4 to 22 fermions held together by anharmonic springs in two dimensions

N identical fermions move in the two-dimensional continuum at zero total momentum, with H = Σpᵢ²/2m + Σv(rᵢⱼ) over all pairs and v(r) = r² + 0.1 r⁴. Units are ħ = m = 1. They have two spin states. Bound the bottom E of the spectrum when these hold 3 + 1, 4 + 4, 8 + 4 or 16 + 6 particles.

Bounds are rounded outwards (lower ones down, upper ones up), with each boson energy in the summary rounded up. Gaps come from the printed numbers.

Pairs. At zero total momentum H is the sum over pairs of ap² + v with a = 2/N (Hall–Post), so an even pair is above that operator's lowest even level, and an odd pair above its lowest odd one. Even pairs outnumber odd ones by at most Σ(column − row) over the Young diagram whose columns are the spin populations.
Stars. H is also half the sum, over each choice of a central particle, of the others moving independently around it in ap² + v with a = 1/(N − 1) (Lévy-Leblond). They must fill its levels by Pauli's rule. Let Fₙ be the sum of the lowest n states; labels such as 1p count the levels within a partial wave. A spin state with n particles then contributes [(N − n)Fₙ + nFₙ₋₁]/2.
Upper bounds come from determinants of oscillator orbitals, the lowest being exp(−r²/2s), filled in the order x, y, xx, xy, …. With Q quanta, their internal kinetic energy is (Q + (N − 1))/2s, and their potential energy is a sum of Talmi integrals Iₖ, the means of v in the densities r²ᵏ exp(−r²/2s). As v is convex in r², any tangent α + λr² lies below it, and that solvable problem bounds E from the same side (envelope theory).

N = 3 + 1. At a = 1/2 the even and odd levels are at least 1.502 and 3.080. The diagram gives −2, so at least 4 of the 6 pairs are odd, and E ≥ 2 × 1.502 + 4 × 3.080 ≥ 15.32. At a = 1/3 the lowest states are at or above 1.214 (1s) and 2.481 (1p ×2), so E ≥ 0.5 F₃ + 1.5 F₂ + 1.5 F₁ = 0.5 × 6.176 + 1.5 × 3.695 + 1.5 × 1.214 ≥ 10.45. The determinant has Q = 2 and ⟨H⟩ = 2.5/s + 2I₀ + 4I₁. At s = 0.305, I₀, I₁, … ≈ 0.6844, 1.443, so ⟨H⟩ ≈ 8.20 + 7.14 and E ≤ 15.34. The tangent at r = 1.03 has α ≈ −0.1126 and λ ≈ 1.212, so E ≥ 6α + 5√(8λ) ≥ 14.89.

N = 4 + 4. At a = 1/4 the even and odd levels are at least 1.045 and 2.131. The diagram gives −8, so at least 18 of the 28 pairs are odd, and E ≥ 10 × 1.045 + 18 × 2.131 ≥ 48.80. At a = 1/7 the lowest states are at or above 0.782 (1s), 1.589 (1p ×2) and 2.418 (1d ×2), so E ≥ 4 F₄ + 4 F₃ = 4 × 6.378 + 4 × 3.960 ≥ 41.35. The determinant has Q = 8 and ⟨H⟩ = 7.5/s + (489/64)I₀ + (255/16)I₁ − (37/32)I₂ + (63/16)I₃ + (105/64)I₄. At s = 0.217, I₀, I₁, … ≈ 0.47167, 0.98101, 1.5280, 2.1127, 2.7351, so ⟨H⟩ ≈ 34.5622 + 30.2780 and E ≤ 64.85. The tangent at r = 0.99 has α ≈ −0.09606 and λ ≈ 1.196, so E ≥ 28α + 15√(16λ) ≥ 62.92.

N = 8 + 4. At a = 1/6 the even and odd levels are at least 0.847 and 1.722. The diagram gives −30, so at least 48 of the 66 pairs are odd, and E ≥ 18 × 0.847 + 48 × 1.722 ≥ 97.9. At a = 1/11 the lowest states are at or above 0.620 (1s), 1.256 (1p ×2), 1.906 (1d ×2), 1.922 (2s) and 2.571 (1f ×2), so E ≥ 2 F₈ + 4 F₇ + 4 F₄ + 2 F₃ = 2 × 14.008 + 4 × 11.437 + 4 × 5.038 + 2 × 3.132 ≥ 100.1. The determinant has Q = 18 and ⟨H⟩ = 14.5/s + (391/32)I₀ + (2721/64)I₁ − (217/8)I₂ + (1595/32)I₃ − (879/32)I₄ + (1025/64)I₅. At s = 0.177, I₀, I₁, … ≈ 0.3790632, 0.7831896, 1.212379, 1.666632, 2.145948, 2.650327, so ⟨H⟩ ≈ 81.92 + 71.62 and E ≤ 153.6. The tangent at r = 0.993 has α ≈ −0.09723 and λ ≈ 1.197, so E ≥ 66α + 29√(24λ) ≥ 149.0.

N = 16 + 6. At a = 1/11 the even and odd levels are at least 0.620 and 1.256. The diagram gives −129, so at least 180 of the 231 pairs are odd, and E ≥ 51 × 0.620 + 180 × 1.256 ≥ 257.7. At a = 1/21 the lowest states are at or above 0.445 (1s), 0.899 (1p ×2), 1.361 (1d ×2), 1.370 (2s), 1.832 (1f ×2), 1.848 (2p ×2), 2.309 (1g ×2), 2.333 (2d ×2), 2.340 (3s) and 2.794 (1h ×2), so E ≥ 3 F₁₆ + 8 F₁₅ + 8 F₆ + 3 F₅ = 3 × 28.113 + 8 × 25.319 + 8 × 6.335 + 3 × 4.965 ≥ 352.4. The determinant has Q = 53 and ⟨H⟩ = 37/s + ⟨V⟩. At s = 0.131, ⟨H⟩ ≈ 282.44 + 247.74 and E ≤ 530.2. The tangent at r = 0.985 has α ≈ −0.09413 and λ ≈ 1.194, so E ≥ 231α + 74√(44λ) ≥ 514.6.

Summary. The first bound puts every pair in the even level. The gap is between the best lower bound and the upper one, relative to the trial state's kinetic energy.
N | no Pauli rule | parity | stars | envelope | upper bound | gap
3 + 1 | 9.01 | 15.32 | 10.45 | 14.89 | 15.34 | 0.24% (parity)
4 + 4 | 29.26 | 48.80 | 41.35 | 62.92 | 64.85 | 5.6% (envelope)
8 + 4 | 55.9 | 97.9 | 100.1 | 149.0 | 153.6 | 5.6% (envelope)
16 + 6 | 143.2 | 257.7 | 352.4 | 514.6 | 530.2 | 5.5% (envelope)
Subtracting the energy of a Gaussian state of as many bosons proves that antisymmetry costs at least 15.32 − 9.02 = 6.30 for N = 4, 62.92 − 29.29 = 33.63 for N = 8, 149.0 − 56.0 = 93.0 for N = 12 and 514.6 − 143.3 = 371.3 for N = 22.